Sobolev-type inequalities for a linear-plus-quartic potential on the line

(a) A particle on the line has H = −d²/dx² + V with V = 4x⁴ + |x|/2 (ħ²/2m = 1). E₀ is its lowest energy. Bound E₀ from below by integrals over the classically allowed region.
(b) As in (a), with V = 4x⁴ + 4|x|.
(c) As in (a), with V = 4x⁴ + 9|x|.

Bounds are rounded outwards (lower ones down, upper ones up), and integrals are rounded up. Gaps and percentages come from the rounded numbers as printed.

(a) The ground state has no node, so work among even states. By symmetry all formulas are written for x > 0.

On the line, a well −v binds with energy at most κ², where κ^(2p − 1) = Cₚ∫vᵖ, C₁ = 1/2, C₂ = 3/16 and C₃ = 5/36 (Keller's sharp form of Sobolev's inequality). V increases, so with μ = V(R) it is at least μ − v, where v = μ − V on |x| < R and 0 elsewhere.

With x = Rs, μ − V = a(1 − s⁴) + b(1 − s), where a = 4R⁴ and b = R/2. With Iₚ = ∫vᵖ over (0, R), E₀ ≥ μ − (2CₚIₚ)^(2/(2p − 1)).

I₁ = R(4a/5 + b/2) = 16R⁵/5 + R²/4. At R = 0.7, with each term rounded up, that is at most 0.5379 + 0.1225 = 0.6604, so E₀ ≥ 4·0.7⁴ + (1/2)·0.7 − (0.6604)² > 0.874.

I₂ = R(32a²/45 + 14ab/15 + b²/3) = 512R⁹/45 + 28R⁶/15 + R³/12. At R = 1, with each term rounded up, that is at most 11.38 + 1.87 + 0.09 = 13.34, so E₀ ≥ 4 + 1/2 − ((3/8)·13.34)^(2/3) > 1.575.

I₃ = R(128a³/195 + 4a²b/3 + 34ab²/35 + b³/4) = 8192R¹³/195 + 32R¹⁰/3 + 34R⁷/35 + R⁴/32. At R = 1.1, with each term rounded up, that is at most 145.1 + 27.7 + 1.9 + 0.1 = 174.8, so E₀ ≥ 4·1.1⁴ + (1/2)·1.1 − ((5/18)·174.8)^(2/5) > 1.680.

Upper bound. The mean energy of any trial state is at least E₀. The state ψ = e^(−a²x²/2) has ⟨xⁿ⁺²⟩/⟨xⁿ⟩ = (n + 1)/(2a²) and ⟨x⟩ = 1/(√π·a), and kinetic energy a²/2. So ⟨H⟩ = a²/2 + 3/a⁴ + 1/(2√π·a), which has a minimum near a = 1.53, and a = 3/2 gives E₀ ≤ 9/8 + 16/27 + 1/(3√π) < 1.906.

So 1.680 ≤ E₀ ≤ 1.906, a gap of 12% of the zero-point energy. Numerically (uncertified) E₀ ≈ 1.8749. On the same scale the lower bounds 0.874, 1.575 and 1.680 miss it by 53%, 16% and 10%, and the upper by 1.7%.

(b) With x = Rs, μ − V = a(1 − s⁴) + b(1 − s), where a = 4R⁴ and b = 4R.

I₁ = R(4a/5 + b/2) = 16R⁵/5 + 2R². At R = 0.5, with each term rounded up, that is at most 0.1 + 0.5 = 0.6, so E₀ ≥ 4·0.5⁴ + 4·0.5 − (0.6)² = 189/100 = 1.89.

I₂ = R(32a²/45 + 14ab/15 + b²/3) = 512R⁹/45 + 224R⁶/15 + 16R³/3. At R = 0.9, with each term rounded up, that is at most 4.41 + 7.94 + 3.89 = 16.24, so E₀ ≥ 4·0.9⁴ + 4·0.9 − ((3/8)·16.24)^(2/3) > 2.889.

I₃ = R(128a³/195 + 4a²b/3 + 34ab²/35 + b³/4) = 8192R¹³/195 + 256R¹⁰/3 + 2176R⁷/35 + 16R⁴. At R = 1.1, with each term rounded up, that is at most 145.1 + 221.4 + 121.2 + 23.5 = 511.2, so E₀ ≥ 4·1.1⁴ + 4·1.1 − ((5/18)·511.2)^(2/5) > 2.996.

Upper bound. The state ψ = e^(−a²x²/2) has ⟨xⁿ⁺²⟩/⟨xⁿ⟩ = (n + 1)/(2a²) and ⟨x⟩ = 1/(√π·a), and kinetic energy a²/2. So ⟨H⟩ = a²/2 + 3/a⁴ + 4/(√π·a), which has a minimum near a = 1.68, and a = 5/3 gives E₀ ≤ 25/18 + 243/625 + 12/(5√π) < 3.132.

So 2.996 ≤ E₀ ≤ 3.132, a gap of 4.4% of the zero-point energy. Numerically (uncertified) E₀ ≈ 3.1264. On the same scale the lower bounds 1.890, 2.889 and 2.996 miss it by 40%, 7.6% and 4.2%, and the upper by 0.18%.

(c) With x = Rs, μ − V = a(1 − s⁴) + b(1 − s), where a = 4R⁴ and b = 9R.

I₁ = R(4a/5 + b/2) = 16R⁵/5 + 9R²/2. At R = 0.5, with each term rounded up, that is at most 0.1 + 1.125 = 1.225, so E₀ ≥ 4·0.5⁴ + 9·0.5 − (1.225)² = 5199/1600 > 3.249.

I₂ = R(32a²/45 + 14ab/15 + b²/3) = 512R⁹/45 + 168R⁶/5 + 27R³. At R = 0.8, with each term rounded up, that is at most 1.53 + 8.81 + 13.83 = 24.17, so E₀ ≥ 4·0.8⁴ + 9·0.8 − ((3/8)·24.17)^(2/3) > 4.491.

I₃ = R(128a³/195 + 4a²b/3 + 34ab²/35 + b³/4) = 8192R¹³/195 + 192R¹⁰ + 11016R⁷/35 + 729R⁴/4. At R = 1, with each term rounded up, that is at most 42.1 + 192 + 314.8 + 182.3 = 731.2, so E₀ ≥ 4 + 9 − ((5/18)·731.2)^(2/5) > 4.622.

Upper bound. The state ψ = e^(−a²x²/2) has ⟨xⁿ⁺²⟩/⟨xⁿ⟩ = (n + 1)/(2a²) and ⟨x⟩ = 1/(√π·a), and kinetic energy a²/2. So ⟨H⟩ = a²/2 + 3/a⁴ + 9/(√π·a), which has a minimum near a = 1.90, and a = 15/8 gives E₀ ≤ 225/128 + 4096/16875 + 24/(5√π) < 4.709.

So 4.622 ≤ E₀ ≤ 4.709, a gap of 1.8% of the zero-point energy. Numerically (uncertified) E₀ ≈ 4.7032. On the same scale the lower bounds 3.249, 4.491 and 4.622 miss it by 31%, 4.5% and 1.7%, and the upper by 0.12%.